# Superexchange as a rigorous lower bound: the π electrons of the radical [CH2]C(=C)Cl

The radical C₃H₄Cl (SMILES [CH2]C(=C)Cl, with its heavy atoms numbered from the left). Bond lengths in Å: C1–C2, C2–C3 1.37. We keep 5 electrons in 4 atom-centred combinations of ROHF/6-31G orbitals of the doublet, and freeze the other 34. They are 1 = p(C1), 2 = p(C2), 3 = p(C3), 4 = p(Cl). Only the Coulomb integrals (pp|qq) are kept, and the mean field of the others is included in h.

H = Σ h_pq E_pq + ½ Σ (pq|rs) (E_pq E_rs − δ_qr E_ps), where E_pq = a†_p↑ a_q↑ + a†_p↓ a_q↓. It is defined by these rounded integrals, in units of 10 millihartree, with h_pq = h_qp and (pq|rs) = (qp|rs) = (rs|pq). Any others are zero.
h11 = −129, h22 = −163, h33 = −129, h44 = −163, h12 = −14, h13 = 2, h14 = 1, h23 = −14, h24 = −9, h34 = 1
(11|11) = 58, (11|22) = 32, (11|33) = 20, (11|44) = 19, (22|22) = 65, (22|33) = 32, (22|44) = 27, (33|33) = 58, (33|44) = 19, (44|44) = 53

Proved bounds are rounded outwards, and the gaps between them come from the printed numbers. Means, estimates and other approximate numbers below are rounded one at a time, so a list of them can miss its exact total in the last digit, and one that shows as zero may just be small. The bounds and gains that are used to compare choices come from unrounded coefficients, so a proof with rounded ones can differ from them. Choices that are combined are tuned again together, so their gains do not simply add.

The aim is to bound the lowest energy E of 5 electrons from below, starting from the limit of weak hopping. Write n_p = E_pp, T_pq = E_pq + E_qp and S_p for the spin in orbital p, with numbers in place of subscripts, as in T12.

## Charges, spins and hops

H = D − 14 T12 + 2 T13 + T14 − 14 T23 − 9 T24 + T34,
where D depends only on the occupations. It is Σ h_pp n_p, plus (pp|pp) for each doubly occupied orbital, plus (pp|qq) n_p n_q for each p < q.

Writing the occupations of orbitals 1 to 4 in a row, D is lowest for 1112, where it is −480. If the hops t T_pq between two singly occupied orbitals lead to occupations that are higher by Δ and Δ′, second-order perturbation theory lowers their singlet by J ≈ 2t²/Δ + 2t²/Δ′. That is Anderson's superexchange, which is an estimate and not a bound.

| hop | t | rise in D | estimated J |
| --- | --- | --- | --- |
| T12 | −14 | 32 (to 2012), 27 (to 0212) | 26.77 |
| T13 | 2 | 38 (to 2102), 38 (to 0122) | 0.42 |
| T14 | 1 | 45 (to 2111) | none |
| T23 | −14 | 27 (to 1202), 32 (to 1022) | 26.77 |
| T24 | −9 | 38 (to 1211) | none |
| T34 | 1 | 45 (to 1121) | none |

## A trial state

H is small enough to diagonalize numerically, so we use the ground state to choose the total spin and up to six ways to pair the spins. Start from a spin state Φ with the occupations 1112, creating the electrons in the order of their orbitals. A bracket [pq] means that the spins of p and q are ↑↓ − ↓↑, and any other lone spin is up. Then mix in the hops, with amplitudes that are tuned between 0 and twice the estimate −t/Δ, and rounded:
Φ = 2[12] − [13]
X = 0.44 E12 + 0.49 E21 − 0.04 E14 + 0.49 E23 + 0.44 E32 + 0.26 E24 − 0.04 E34
ψ = (1 + X + X²/2) Φ
Summing exactly over its determinants gives, for the main couplings and hops,
⟨S1·S2⟩ ≈ −0.31, ⟨S2·S3⟩ ≈ −0.31
⟨T12⟩ ≈ 1.23, ⟨T23⟩ ≈ 1.23, ⟨T24⟩ ≈ 0.37
The hops contribute −38.25 to its energy and the rest of H −468.42, both rounded up, so E ≤ −506.67.

## Completing the square on each hop

When orbitals p and q hold two electrons, T_pq connects only their singlet |s⟩ to |20⟩ and |02⟩, each with the amplitude √2. For any α, α′ > 0 take the vectors x = α|20⟩ + √2 t|s⟩ and y = α′|02⟩ + √2 t|s⟩. The nonnegative operator xx†/α + yy†/α′ is then that part of t T_pq, plus α|20⟩⟨20| + α′|02⟩⟨02| + J|s⟩⟨s|. When they hold one or three electrons, T_pq has the eigenvalues ±1, so t T_pq + |t| ≥ 0. Altogether,
t T_pq ≥ −F(n_p, n_q) − J |s⟩⟨s|, with J = 2t²/α + 2t²/α′,
where F(2, 0) = α, F(0, 2) = α′, F = |t| when n_p + n_q is odd, and F = 0 otherwise. On singly occupied orbitals |s⟩⟨s| = ¼ − S_p·S_q.

A larger α gives a smaller J, but it is taken from the energy of the ionic occupations, which mustn't sink below the rest. So α can be about Δ, less |t| for each other hop that the transfer leaves with an odd number of electrons, plus the spin energy that the transfer destroys. Occupations with two transfers limit the sum of two α, and at a fixed sum, Σ t²/α is least with each α in proportion to |t|. These values were tuned numerically, and each J is rounded up. To allow for rounding, the tuning for a proof keeps 1.5 millihartree to spare on all the occupations but those of Φ.

| hop | Σ of the sizes of the other hops at its ends | α | α′ | J |
| --- | --- | --- | --- | --- |
| T12 | 26 | 41 | 40 | 19.37 |
| T13 | 30 | 23 | 23 | 0.7 |
| T14 | 26 | 22 | 0.97 | 2.16 |
| T23 | 26 | 40 | 41 | 19.37 |
| T24 | 30 | 113 | 5.1 | 33.2 |
| T34 | 26 | 22 | 0.97 | 2.16 |

A hop that has an odd number of electrons in 1112 itself would lose a whole |t| there. But its two values of F need only have a product of at least t², so move most of the cost to the other side:
T14: F(2, 1) = 5.8 and F(1, 2) = 0.18
T24: F(2, 1) = 36 and F(1, 2) = 2.25
T34: F(2, 1) = 5.8 and F(1, 2) = 0.18

Now H is at least D − Σ F plus spin terms. These are −J/4 for each hop whose orbitals are both singly occupied, and the Heisenberg model
19.37 S1·S2 + 0.7 S1·S3 + 2.16 S1·S4 + 19.37 S2·S3 + 33.2 S2·S4 + 2.16 S3·S4

## Bounding the spins

In 1112 only orbitals 1, 2 and 3 have spins, so concentrate on the couplings among those, and bound each of the others by itself. Each S_p·S_q lies between −¾ and ¼, which gives about −29.58. But a spin can't satisfy all its couplings at once, so split the model into clusters and bound each whole. Three spins with the couplings a, b and c have their lowest doublet at −(a + b + c)/4 − ½ √(a² + b² + c² − ab − bc − ca), because adding (a + b + c)/4 leaves an operator whose square is constant on doublets.

- 19.37 S1·S2 + 0.7 S1·S3 + 19.37 S2·S3 has a, b, c = 19.37, 0.7, 19.37, so the lowest doublet is near −19.20 and the state with all spins up near 9.86. It is at least −19.2.

With −J/4 for each hop between lone spins, summed and rounded down, the spin terms in 1112 are at least −19.2 − 9.86 = −29.06.

## Checking the occupations

An empty or doubly occupied orbital has no spin, so it drops out of its clusters, and what is left of each is bounded in the same way, rounding down. What remains is a classical problem: to find the lowest total among the 16 ways to occupy the orbitals. The closest contenders are these.

| occupations | D − D(1112) | Σ F | spin terms, at least | total |
| --- | --- | --- | --- | --- |
| 1112 | 0 | 2.61 | −29.06 | −31.67 |
| 1202 and one more with the same numbers | 27 | 57.15 | 0 | −30.15 |
| 2012 and one more with the same numbers | 32 | 62.28 | 0 | −30.28 |
| 1211 | 38 | 64 | −5.03 | −31.03 |
| 2111 and one more with the same numbers | 45 | 21.8 | −54.74 | −31.54 |
| 2021 | 73 | 102.6 | 0 | −29.6 |
| 2201 and one more with the same numbers | 76 | 105.8 | 0 | −29.8 |
| 2210 and one more with the same numbers | 122 | 152 | 0 | −30 |

The other 3 have totals of at least −16.22. Hence E ≥ −480 − 31.67 = −511.67.

The lower bound is at most 5.00 below the upper bound. Evaluating each nonnegative part in ψ shows where that slack lies.

| part | slack |
| --- | --- |
| the squares for T12 | 1.04 |
| the squares for T23 | 1.04 |
| the squares for T24 | 0.15 |
| the squares for the weaker hops | 1.51 |
| the bounds on the spin terms | 0.30 |
| occupations whose total isn't the lowest | 0.96 |

## Letting α depend on the other orbitals

A transfer can cost much less once other electrons have moved, and a single α has to respect the cheapest case. The least rise in D for each of the main hops between lone spins, first from 1112 and then from any occupations with one electron at each of its ends, is: T12, 27 and 27; T13, 38 and 38; T23, 27 and 27.

The other orbitals' occupations commute with T_pq, so its squares may depend on them. When they differ from those in 1112, use other values β and β′ in place of α and α′. The singlet then costs 2t²/β + 2t²/β′, and any excess over J, rounded up, becomes F(1, 1).

With everything optimized again and nothing rounded, the bound would be about −511.05 without any β. From there, using β for one hop would gain (computed, not proved): T12, 0.00; T13, 0.00; T23, 0.00. Doing it for all of these would gain 0.00. That is too little of the gap of 5.00 to be worth a second proof.

## Result

So −511.67 ≤ E ≤ −506.67 is proved for this Hamiltonian. The window is 5.00 wide (about 50 millihartree). Diagonalizing in floating point gives E ≈ −506.74, which isn't part of the proof.

# The same method for the π electrons of the radical [CH2]C(=C)Cl with its C2–C3 bond stretched to 1.55 Å

The radical C₃H₄Cl (SMILES [CH2]C(=C)Cl, with its heavy atoms numbered from the left), with its C2–C3 bond stretched from 1.37 to 1.55 Å. Bond lengths in Å: C1–C2 1.37. We keep 5 electrons in 4 atom-centred combinations of ROHF/6-31G orbitals of the doublet, and freeze the other 34. They are 1 = p(C1), 2 = p(C2), 3 = p(C3), 4 = p(Cl). Only the Coulomb integrals (pp|qq) are kept, and the mean field of the others is included in h.

H = Σ h_pq E_pq + ½ Σ (pq|rs) (E_pq E_rs − δ_qr E_ps), where E_pq = a†_p↑ a_q↑ + a†_p↓ a_q↓. It is defined by these rounded integrals, in units of 10 millihartree, with h_pq = h_qp and (pq|rs) = (qp|rs) = (rs|pq). Any others are zero.
h11 = −129, h22 = −160, h33 = −124, h44 = −162, h12 = −14, h13 = 2, h14 = 1, h23 = −11, h24 = −9
(11|11) = 60, (11|22) = 33, (11|33) = 19, (11|44) = 19, (22|22) = 64, (22|33) = 30, (22|44) = 27, (33|33) = 57, (33|44) = 18, (44|44) = 53

The aim is to bound the lowest energy E of 5 electrons from below, starting from the limit of weak hopping.

## Charges, spins and hops

H = D − 14 T12 + 2 T13 + T14 − 11 T23 − 9 T24,
where D depends only on the occupations. It is Σ h_pp n_p, plus (pp|pp) for each doubly occupied orbital, plus (pp|qq) n_p n_q for each p < q.

Writing the occupations of orbitals 1 to 4 in a row, D is lowest for 1112, where it is −474.

| hop | t | rise in D | estimated J |
| --- | --- | --- | --- |
| T12 | −14 | 31 (to 2012), 27 (to 0212) | 27.16 |
| T13 | 2 | 41 (to 2102), 38 (to 0122) | 0.41 |
| T14 | 1 | 47 (to 2111) | none |
| T23 | −11 | 30 (to 1202), 31 (to 1022) | 15.87 |
| T24 | −9 | 39 (to 1211) | none |

## A trial state

H is small enough to diagonalize numerically, so we use the ground state to choose the total spin and up to six ways to pair the spins. Start from a spin state Φ with the occupations 1112, creating the electrons in the order of their orbitals. A bracket [pq] means that the spins of p and q are ↑↓ − ↓↑, and any other lone spin is up. Then mix in the hops, with amplitudes that are tuned between 0 and twice the estimate −t/Δ, and rounded:
Φ = 10[12] − 3[13]
X = 0.45 E12 + 0.46 E21 − 0.1 E13 − 0.04 E14 + 0.34 E23 + 0.34 E32 + 0.25 E24
ψ = (1 + X + X²/2) Φ
Summing exactly over its determinants gives, for the main couplings and hops,
⟨S1·S2⟩ ≈ −0.43, ⟨S2·S3⟩ ≈ −0.18
⟨T12⟩ ≈ 1.54, ⟨T23⟩ ≈ 0.82, ⟨T24⟩ ≈ 0.37
The hops contribute −34.177 to its energy and the rest of H −462.969, both rounded up, so E ≤ −497.14.

## Completing the square on each hop

These values were tuned numerically, and each J is rounded up.

| hop | Σ of the sizes of the other hops at its ends | α | α′ | J |
| --- | --- | --- | --- | --- |
| T12 | 23 | 40 | 39 | 19.86 |
| T13 | 26 | 21 | 23 | 0.73 |
| T14 | 25 | 18 | 0.85 | 2.47 |
| T23 | 25 | 40 | 37 | 12.6 |
| T24 | 26 | 121 | 4.5 | 37.34 |

A hop that has an odd number of electrons in 1112 itself would lose a whole |t| there. But its two values of F need only have a product of at least t², so move most of the cost to the other side:
T14: F(2, 1) = 8.5 and F(1, 2) = 0.12
T24: F(2, 1) = 37 and F(1, 2) = 2.19

Now H is at least D − Σ F plus spin terms. These are −J/4 for each hop whose orbitals are both singly occupied, and the Heisenberg model
19.86 S1·S2 + 0.73 S1·S3 + 2.47 S1·S4 + 12.6 S2·S3 + 37.34 S2·S4

## Bounding the spins

In 1112 only orbitals 1, 2 and 3 have spins, so concentrate on the couplings among those, and bound each of the others by itself. Each S_p·S_q lies between −¾ and ¼, which gives about −24.89. But a spin can't satisfy all its couplings at once, so split the model into clusters and bound each whole.

- 19.86 S1·S2 + 0.73 S1·S3 + 12.6 S2·S3 has a, b, c = 19.86, 0.73, 12.6, so the lowest doublet is near −16.66 and the state with all spins up near 8.30. It is at least −16.67.

With −J/4 for each hop between lone spins, summed and rounded down, the spin terms in 1112 are at least −16.67 − 8.3 = −24.97.

## Checking the occupations

What remains is a classical problem: to find the lowest total among the 16 ways to occupy the orbitals. The closest contenders are these.

| occupations | D − D(1112) | Σ F | spin terms, at least | total |
| --- | --- | --- | --- | --- |
| 1112 | 0 | 2.31 | −24.97 | −27.28 |
| 0212 | 27 | 52.85 | 0 | −25.85 |
| 1202 | 30 | 56.12 | 0 | −26.12 |
| 2012 | 31 | 57.5 | 0 | −26.5 |
| 1022 | 31 | 57.62 | 0 | −26.62 |
| 1211 | 39 | 62 | −3.21 | −26.21 |
| 1121 | 45 | 13 | −59.69 | −27.69 |
| 2111 | 47 | 24.5 | −49.95 | −27.45 |
| 0221 | 75 | 100 | 0 | −25 |
| 2210 | 126 | 152 | 0 | −26 |

The other 6 have totals of at least −24.5. Hence E ≥ −474 − 27.69 = −501.69.

The lower bound is at most 4.55 below the upper bound.

| part | slack |
| --- | --- |
| the squares for T12 | 0.56 |
| the squares for T23 | 1.34 |
| the squares for T24 | 0.14 |
| the squares for the weaker hops | 1.14 |
| the bounds on the spin terms | 0.21 |
| occupations whose total isn't the lowest | 1.15 |
| rounding of the total and of the rows above | 0.01 |

## Letting α depend on the other orbitals

The least rise in D for each of the main hops between lone spins, first from 1112 and then from any occupations with one electron at each of its ends, is: T12, 27 and 27; T13, 38 and 36; T23, 30 and 26.

The other orbitals' occupations commute with T_pq, so its squares may depend on them. When they differ from those in 1112, use other values β and β′ in place of α and α′.

With everything optimized again and nothing rounded, the bound would be about −500.85 without any β. From there, using β for one hop would gain (computed, not proved): T12, 0.00; T13, 0.01; T23, 0.00. Doing it for all of these would gain 0.01. That is too little of the gap of 4.55 to be worth a second proof.

## Result

So −501.69 ≤ E ≤ −497.14 is proved for this Hamiltonian. The window is 4.55 wide (about 46 millihartree). Diagonalizing in floating point gives E ≈ −497.20, which isn't part of the proof.

# The same method for the π electrons of the radical [CH2]C(=C)Cl with its C2–C3 bond stretched to 2.60 Å

The radical C₃H₄Cl (SMILES [CH2]C(=C)Cl, with its heavy atoms numbered from the left), with its C2–C3 bond stretched from 1.37 to 2.60 Å. Bond lengths in Å: C1–C2 1.37. We keep 5 electrons in 4 atom-centred combinations of ROHF/6-31G orbitals of the doublet, and freeze the other 34. They are 1 = p(C1), 2 = p(C2), 3 = p(C3), 4 = p(Cl). Only the Coulomb integrals (pp|qq) are kept, and the mean field of the others is included in h.

H = Σ h_pq E_pq + ½ Σ (pq|rs) (E_pq E_rs − δ_qr E_ps), where E_pq = a†_p↑ a_q↑ + a†_p↓ a_q↓. It is defined by these rounded integrals, in units of 10 millihartree, with h_pq = h_qp and (pq|rs) = (qp|rs) = (rs|pq). Any others are zero.
h11 = −124, h22 = −148, h33 = −103, h44 = −158, h12 = −14, h14 = 1, h23 = −2, h24 = −9
(11|11) = 60, (11|22) = 32, (11|33) = 14, (11|44) = 19, (22|22) = 63, (22|33) = 20, (22|44) = 27, (33|33) = 57, (33|44) = 14, (44|44) = 54

The aim is to bound the lowest energy E of 5 electrons from below, starting from the limit of weak hopping.

## Charges, spins and hops

H = D − 14 T12 + T14 − 2 T23 − 9 T24,
where D depends only on the occupations. It is Σ h_pp n_p, plus (pp|pp) for each doubly occupied orbital, plus (pp|qq) n_p n_q for each p < q.

Writing the occupations of orbitals 1 to 4 in a row, D is lowest for 1112, where it is −451.

| hop | t | rise in D | estimated J |
| --- | --- | --- | --- |
| T12 | −14 | 30 (to 2012), 29 (to 0212) | 26.58 |
| T14 | 1 | 45 (to 2111) | none |
| T23 | −2 | 42 (to 1202), 38 (to 1022) | 0.40 |
| T24 | −9 | 38 (to 1211) | none |

## A trial state

H is small enough to diagonalize numerically, so we use the ground state to choose the total spin and up to six ways to pair the spins. Start from a spin state Φ with the occupations 1112, creating the electrons in the order of their orbitals. A bracket [pq] means that the spins of p and q are ↑↓ − ↓↑, and any other lone spin is up. Then mix in the hops, with amplitudes that are tuned between 0 and twice the estimate −t/Δ, and rounded:
Φ = [12]
X = 0.42 E12 + 0.39 E21 − 0.04 E14 + 0.05 E23 + 0.06 E32 + 0.25 E24
ψ = (1 + X + X²/2) Φ
Summing exactly over its determinants gives, for the main couplings and hops,
⟨S1·S2⟩ ≈ −0.52
⟨T12⟩ ≈ 1.74, ⟨T24⟩ ≈ 0.42
The hops contribute −28.657 to its energy and the rest of H −441.477, both rounded up, so E ≤ −470.13.

## Completing the square on each hop

These values were tuned numerically, and each J is rounded up.

| hop | Σ of the sizes of the other hops at its ends | α | α′ | J |
| --- | --- | --- | --- | --- |
| T12 | 12 | 43 | 45 | 17.83 |
| T14 | 23 | 22 | 0.75 | 2.76 |
| T23 | 23 | 47 | 37 | 0.39 |
| T24 | 17 | 118 | 3.8 | 44.01 |

A hop that has an odd number of electrons in 1112 itself would lose a whole |t| there. But its two values of F need only have a product of at least t², so move most of the cost to the other side:
T14: F(2, 1) = 7 and F(1, 2) = 0.15
T24: F(2, 1) = 38 and F(1, 2) = 2.14

Now H is at least D − Σ F plus spin terms. These are −J/4 for each hop whose orbitals are both singly occupied, and the Heisenberg model
17.83 S1·S2 + 2.76 S1·S4 + 0.39 S2·S3 + 44.01 S2·S4

## Bounding the spins

In 1112 only orbitals 1, 2 and 3 have spins, so concentrate on the couplings among those, and bound each of the others by itself. Each S_p·S_q lies between −¾ and ¼, which gives about −13.67. But a spin can't satisfy all its couplings at once, so split the model into clusters and bound each whole.

- 17.83 S1·S2 + 0.39 S2·S3 has a, b, c = 17.83, 0, 0.39, so the lowest doublet is near −13.37 and the state with all spins up near 4.56. It is at least −13.38.

With −J/4 for each hop between lone spins, summed and rounded down, the spin terms in 1112 are at least −13.38 − 4.56 = −17.94.

## Checking the occupations

What remains is a classical problem: to find the lowest total among the 16 ways to occupy the orbitals. The closest contenders are these.

| occupations | D − D(1112) | Σ F | spin terms, at least | total |
| --- | --- | --- | --- | --- |
| 1112 | 0 | 2.29 | −17.94 | −20.23 |
| 0212 | 29 | 47.75 | 0 | −18.75 |
| 2012 | 30 | 48.8 | 0 | −18.8 |
| 1211 | 38 | 54 | −2.76 | −18.76 |
| 1022 | 38 | 54.95 | 0 | −16.95 |
| 1202 | 42 | 61.15 | 0 | −19.15 |
| 2111 | 45 | 21 | −44.41 | −20.41 |
| 1121 | 46 | 2 | −64.61 | −20.61 |
| 2021 | 78 | 96 | 0 | −18 |
| 2210 | 123 | 142 | 0 | −19 |

The other 6 have totals of at least −16. Hence E ≥ −451 − 20.61 = −471.61.

The lower bound is at most 1.48 below the upper bound.

| part | slack |
| --- | --- |
| the squares for T12 | 0.06 |
| the squares for T24 | 0.04 |
| the squares for the weaker hops | 0.54 |
| the bounds on the spin terms | 0.01 |
| occupations whose total isn't the lowest | 0.82 |
| rounding of the total and of the rows above | 0.01 |

## Letting α depend on the other orbitals

The least rise in D for each of the main hops between lone spins, first from 1112 and then from any occupations with one electron at each of its ends, is: T12, 29 and 27; T23, 38 and 33.

The other orbitals' occupations commute with T_pq, so its squares may depend on them. When they differ from those in 1112, use other values β and β′ in place of α and α′.

With everything optimized again and nothing rounded, the bound would be about −470.76 without any β. From there, using β for one hop would gain (computed, not proved): T12, 0.00; T23, 0.00. Doing it for all of these would gain 0.00. That is too little of the gap of 1.48 to be worth a second proof.

## Result

So −471.61 ≤ E ≤ −470.13 is proved for this Hamiltonian. The window is 1.48 wide (about 15 millihartree). Diagonalizing in floating point gives E ≈ −470.14, which isn't part of the proof.

# The same method for the π electrons of the molecule C=CN=O with its N–O bond stretched to 1.40 Å

The molecule C₂H₃NO (SMILES C=CN=O, with its heavy atoms numbered from the left), with its N–O bond stretched from 1.22 to 1.40 Å. Bond lengths in Å: C1–C2 1.33. We keep 4 electrons in 4 atom-centred combinations of RHF/6-31G* orbitals, and freeze the other 26. They are 1 = p(C1), 2 = p(C2), 3 = p(N), 4 = p(O). Only the Coulomb integrals (pp|qq) are kept, and the mean field of the others is included in h.

H = Σ h_pq E_pq + ½ Σ (pq|rs) (E_pq E_rs − δ_qr E_ps), where E_pq = a†_p↑ a_q↑ + a†_p↓ a_q↓. It is defined by these rounded integrals, in units of 5 millihartree, with h_pq = h_qp and (pq|rs) = (qp|rs) = (rs|pq). Any others are zero.
h11 = −210, h22 = −253, h33 = −280, h44 = −288, h12 = −30, h13 = 2, h14 = 1, h23 = −26, h24 = 1, h34 = −22
(11|11) = 122, (11|22) = 67, (11|33) = 43, (11|44) = 29, (22|22) = 125, (22|33) = 66, (22|44) = 43, (33|33) = 148, (33|44) = 70, (44|44) = 156

The aim is to bound the lowest energy E of 4 electrons from below, starting from the limit of weak hopping.

## Charges, spins and hops

H = D − 30 T12 + 2 T13 + T14 − 26 T23 + T24 − 22 T34,
where D depends only on the occupations. It is Σ h_pp n_p, plus (pp|pp) for each doubly occupied orbital, plus (pp|qq) n_p n_q for each p < q.

Writing the occupations of orbitals 1 to 4 in a row, D is lowest for 1111, where it is −713.

| hop | t | rise in D | estimated J |
| --- | --- | --- | --- |
| T12 | −30 | 61 (to 2011), 52 (to 0211) | 64.12 |
| T13 | 2 | 109 (to 2101), 75 (to 0121) | 0.18 |
| T14 | 1 | 168 (to 2110), 52 (to 0112) | 0.05 |
| T23 | −26 | 83 (to 1201), 58 (to 1021) | 39.60 |
| T24 | 1 | 151 (to 1210), 44 (to 1012) | 0.06 |
| T34 | −22 | 123 (to 1120), 41 (to 1102) | 31.48 |

## A trial state

H is small enough to diagonalize numerically, so we use the ground state to choose the total spin and up to six ways to pair the spins. Start from a spin state Φ with the occupations 1111, creating the electrons in the order of their orbitals. A bracket [pq] means that the spins of p and q are ↑↓ − ↓↑. Then mix in the hops, with amplitudes that are tuned between 0 and twice the estimate −t/Δ, and rounded:
Φ = 5[12][34] − [13][24]
X = 0.34 E12 + 0.42 E21 − 0.04 E13 − 0.01 E14 − 0.04 E41 + 0.25 E23 + 0.36 E32 − 0.05 E42 + 0.17 E34 + 0.43 E43
ψ = (1 + X + X²/2) Φ
Summing exactly over its determinants gives, for the main couplings and hops,
⟨S1·S2⟩ ≈ −0.51, ⟨S2·S3⟩ ≈ −0.11, ⟨S3·S4⟩ ≈ −0.54
⟨T12⟩ ≈ 1.57, ⟨T23⟩ ≈ 0.62, ⟨T34⟩ ≈ 1.34
The hops contribute −92.834 to its energy and the rest of H −686.826, both rounded up, so E ≤ −779.66.

## Completing the square on each hop

These values were tuned numerically, and each J is rounded up.

| hop | Σ of the sizes of the other hops at its ends | α | α′ | J |
| --- | --- | --- | --- | --- |
| T12 | 30 | 93 | 70 | 45.07 |
| T13 | 79 | 36 | 77 | 0.33 |
| T14 | 55 | 3.1 | 1.8 | 1.76 |
| T23 | 55 | 49 | 80 | 44.5 |
| T24 | 79 | 38 | 18 | 0.17 |
| T34 | 30 | 88 | 53 | 29.27 |

Now H is at least D − Σ F plus spin terms. These are −J/4 for each hop whose orbitals are both singly occupied, and the Heisenberg model
45.07 S1·S2 + 0.33 S1·S3 + 1.76 S1·S4 + 44.5 S2·S3 + 0.17 S2·S4 + 29.27 S3·S4

## Bounding the spins

Each S_p·S_q lies between −¾ and ¼, which gives about −90.83. But a spin can't satisfy all its couplings at once, so split the model into clusters and bound each whole. The formula for three spins also gives the lowest singlet of four spins, with a, b, c = J12 + J34, J13 + J24, J14 + J23 in terms of their couplings. Every level of four spins that isn't a singlet appears among the four states with one spin down.

- 45.07 S1·S2 + 0.33 S1·S3 + 1.76 S1·S4 + 44.5 S2·S3 + 0.17 S2·S4 + 29.27 S3·S4 has a, b, c = 74.34, 0.5, 46.26, so the lowest singlet is near −62.55, the lowest state with one spin down near −41.31 and the state with all spins up near 30.28. It is at least −62.56.

With −J/4 for each hop between lone spins, summed and rounded down, the spin terms in 1111 are at least −62.56 − 30.28 = −92.84.

## Checking the occupations

What remains is a classical problem: to find the lowest total among the 19 ways to occupy the orbitals. The closest contenders are these.

| occupations | D − D(1111) | Σ F | spin terms, at least | total |
| --- | --- | --- | --- | --- |
| 1111 | 0 | 0 | −92.84 | −92.84 |
| 1102 | 41 | 83 | −45.08 | −87.08 |
| 2011 | 61 | 123 | −29.28 | −91.28 |
| 0202 | 84 | 173.8 | 0 | −89.8 |
| 2002 | 111 | 200 | 0 | −89 |
| 2020 | 175 | 264.1 | 0 | −89.1 |
| 0220 | 184 | 273 | 0 | −89 |

The other 12 have totals of at least −81.18. Hence E ≥ −713 − 92.84 = −805.84.

The lower bound is at most 26.18 below the upper bound.

| part | slack |
| --- | --- |
| the squares for T12 | 3.30 |
| the squares for T23 | 8.28 |
| the squares for T34 | 3.52 |
| the squares for the weaker hops | 4.62 |
| the bounds on the spin terms | 0.70 |
| occupations whose total isn't the lowest | 5.77 |
| rounding of the total and of the rows above | −0.01 |

## Letting α depend on the other orbitals

The least rise in D for each of the main hops between lone spins, first from 1111 and then from any occupations with one electron at each of its ends, is: T12, 52 and 43; T13, 75 and 33; T14, 52 and 1; T23, 58 and 7; T24, 44 and 2; T34, 41 and 32.

The other orbitals' occupations commute with T_pq, so its squares may depend on them. When they differ from those in 1111, use other values β and β′ in place of α and α′.

With everything optimized again and nothing rounded, the bound would be about −804.81 without any β. From there, using β for one hop would gain (computed, not proved): T12, 3.60; T13, 0.01; T14, 1.17; T23, 9.81; T24, 0.00; T34, 4.34. Doing it for all of these would gain 9.94. A hop can help with others though not alone, so start from all of them, and leave out each in turn, smallest gain first, if nine tenths of that total remains. Do it for T23.

| hop | α | α′ | J | β, β′ and F(1, 1) |
| --- | --- | --- | --- | --- |
| T12 | 85 | 76 | 44.87 | none |
| T13 | 39 | 39 | 0.42 | none |
| T14 | 5.7 | 4.2 | 0.83 | none |
| T23 | 109 | 84 | 28.5 | 37, 35, 46.67 |
| T24 | 19 | 19 | 0.22 | none |
| T34 | 130 | 48 | 27.62 | none |

The clusters become
- 44.87 S1·S2 + 0.42 S1·S3 + 0.83 S1·S4 + 28.5 S2·S3 + 0.22 S2·S4 + 27.62 S3·S4 has a, b, c = 72.49, 0.64, 29.33, so the lowest singlet is near −56.94, the lowest state with one spin down near −33.02 and the state with all spins up near 25.62. It is at least −56.94.

With −J/4 for each hop between lone spins, summed and rounded down, the spin terms in 1111 are at least −56.94 − 25.62 = −82.56.

| occupations | D − D(1111) | Σ F | spin terms, at least | total |
| --- | --- | --- | --- | --- |
| 1111 | 0 | 0 | −82.56 | −82.56 |
| 1102 | 41 | 78 | −44.88 | −81.88 |
| 0112 | 52 | 105.87 | −28.51 | −82.38 |
| 0211 | 52 | 106 | −27.63 | −81.63 |
| 1021 | 58 | 139 | −0.84 | −81.84 |
| 2011 | 61 | 115 | −27.63 | −81.63 |
| 1201 | 83 | 164 | −0.84 | −81.84 |
| 0202 | 84 | 165.2 | 0 | −81.2 |
| 1120 | 123 | 160 | −44.88 | −81.88 |
| 2020 | 175 | 255.7 | 0 | −80.7 |

The other 9 have totals of at least −80. Hence E ≥ −713 − 82.56 = −795.56.

The lower bound is at most 15.90 below the upper bound.

| part | slack |
| --- | --- |
| the squares for T12 | 3.28 |
| the squares for T23 | 4.64 |
| the squares for T34 | 2.57 |
| the squares for the weaker hops | 3.89 |
| the bounds on the spin terms | 0.01 |
| occupations whose total isn't the lowest | 1.51 |

## Result

So −795.56 ≤ E ≤ −779.66 is proved for this Hamiltonian. The window is 15.90 wide (about 80 millihartree). Diagonalizing in floating point gives E ≈ −782.56, which isn't part of the proof.